5-state Potts model on the ABC-stacked triangular lattice, with J₁, J₂ and J₃

The infinite ABC-stacked triangular lattice consists of the integer points (x, y, z) with x − y ≡ z mod 3, with metric R² = x² + xy + y² + 4z². Each site has one of 5 colours s, and H = Σ J δ(sᵢ, sⱼ), counting each pair once, with couplings labelled by symmetry class.

class | R² | example | pairs per site
1 | 3 | (0,0,0) to (1,1,0) | 3
2 | 5 | (0,0,0) to (1,0,1) | 3
3 | 8 | (0,0,0) to (0,2,1) | 3

Bound the ground-state energy per site, E₀, for (J₁, J₂, J₃) = (12, −6, −1) and (2, −1, 1).

With spatial averages P = ⟨δ(sᵢ, sⱼ)⟩, the energy per site is E = 3J₁P₁ + 3J₂P₂ + 3J₃P₃. An inequality that holds in every state of a small cluster can be averaged over all the cluster's symmetry images. That makes it a linear constraint on these moments in any configuration, periodic or not. Below, a, b, c, … are the values on a cluster's sites, in order, and brackets give the classes of their pairs. Each step adds a constraint that the last optimum violates, and minimizes E again. The steps were picked from a wider search, with the final certificate known.

For (12, −6, −1), E = 36P₁ − 18P₂ − 3P₃. Term by term, E ≥ −21 at the moments (P₁, P₂, P₃) = (0, 1, 1).
On the triangle a (0,0,0), b (1,1,0), c (1,0,1) [ab in class 1; ac, bc in 2], weights 1, 1, −1 give ⟨Σ N²⟩ = 3 + 2P₁ − 4P₂ ≥ 1, or L₁ = 1 + P₁ − 2P₂ ≥ 0. Here N is the total weight of the sites of one colour, and 5 integers with a given sum have the least Σ N² when as equal as possible. It was −1 at the last optimum; now linear programming gives E ≥ −12 at (0, 1/2, 1).
On the right triangle a (0,0,0), b (1,1,0), c (0,2,1) [ab in 1; bc in 2; ac in 3], weights 1, 1, −1 give ⟨Σ N²⟩ = 3 + 2P₁ − 2P₂ − 2P₃ ≥ 1, or L₂ = 1 + P₁ − P₂ − P₃ ≥ 0. It was −1/2; now E ≥ −21/2 at (0, 1/2, 1/2).
On the tetrahedron a (2,−1,0), b (0,0,0), c (1,1,0), d (1,0,1) [ab, ac, bc in 1; ad, bd, cd in 2], weights 1, 1, 1, −1 give ⟨Σ N²⟩ = 4 + 6P₁ − 6P₂ ≥ 1+1, or L₃ = 1 + 3P₁ − 3P₂ ≥ 0. It was −1/2; now E ≥ −8 at (0, 1/3, 2/3).
On the tetrahedron a (0,0,0), b (1,1,0), c (−1,2,0), d (1,0,1) [ab, ac, bc in 1; ad, bd in 2; cd in 3], weights 1, 1, 1, −1 give ⟨Σ N²⟩ = 4 + 6P₁ − 4P₂ − 2P₃ ≥ 1+1, or L₄ = 1 + 3P₁ − 2P₂ − P₃ ≥ 0. It was −1/3; now E ≥ −7 at (0, 1/3, 1/3).
The certificate is E + 7 = 4L₃ + 3L₄ + 15P₁, in which no term is negative. From above, a search of periodic cells suggests colour 1 where y ≡ 0 mod 3; colour 2 for 1; otherwise colour 3 (3-site cell). Per cell 0 of 9, 3 of 9 and 3 of 9 pairs are alike, which matches the optimum, so E₀ = −7.
Relative to the ordering energy (a uniformly random configuration’s energy minus this one’s), 3 + 7 = 10, the gap went 140%, 50%, 35%, 10%, 0, and dropping one constraint reopens it to 20% (L₃) or 10% (L₄). For general couplings the multipliers are 2J₃ − J₂ on L₃, −3J₃ on L₄ and 3J₁ + 3J₂ + 3J₃ on P₁. Varying J₃ alone, the proof holds for −3 ≤ J₃ ≤ 0. Below −3 the structure is beaten by colour 1 at (0,0,0); colour 2 at (1,1,0); colour 3 at (1,0,1); otherwise colour 4, with periods (2,0,−1), (2,−2,1), (0,2,1) (4-site cell), with moments (0, 0, 1). Above 0 it is beaten by colour 1 at (0,0,0); colour 2 at (1,1,0); colour 3 at (0,2,1); otherwise colour 4, with periods (1,0,1), (3,−2,−1), (1,2,−1) (4-site cell), with moments (0, 1/3, 0).

For (2, −1, 1), E = 6P₁ − 3P₂ + 3P₃. With L₁ to L₄, E ≥ −1 at (0, 1/3, 0).
The certificate is E + 1 = L₃ + 3P₁ + 3P₃. Take colour 1 at (0,0,0); colour 2 at (1,1,0); colour 3 at (0,2,1); otherwise colour 4, with periods (1,0,1), (3,−2,−1), (1,2,−1) (4-site cell). Per cell 0 of 12, 4 of 12 and 0 of 12 pairs are alike, which matches the optimum, so E₀ = −1.
Relative to the ordering energy, 6/5 + 1 = 11/5, dropping one constraint reopens the gap to 23% (L₃). The simpler choice of colour 1 where y ≡ 0 mod 3; colour 2 for 1; otherwise colour 3 (3-site cell) has moments (0, 1/3, 1/3), so the certificate's nonzero term is P₃ = 1/3, and it lies 3·(1/3) = 1 above the lower bound.

The searches whose results were kept took under 0.01 s, with candidate clusters and inequalities already listed.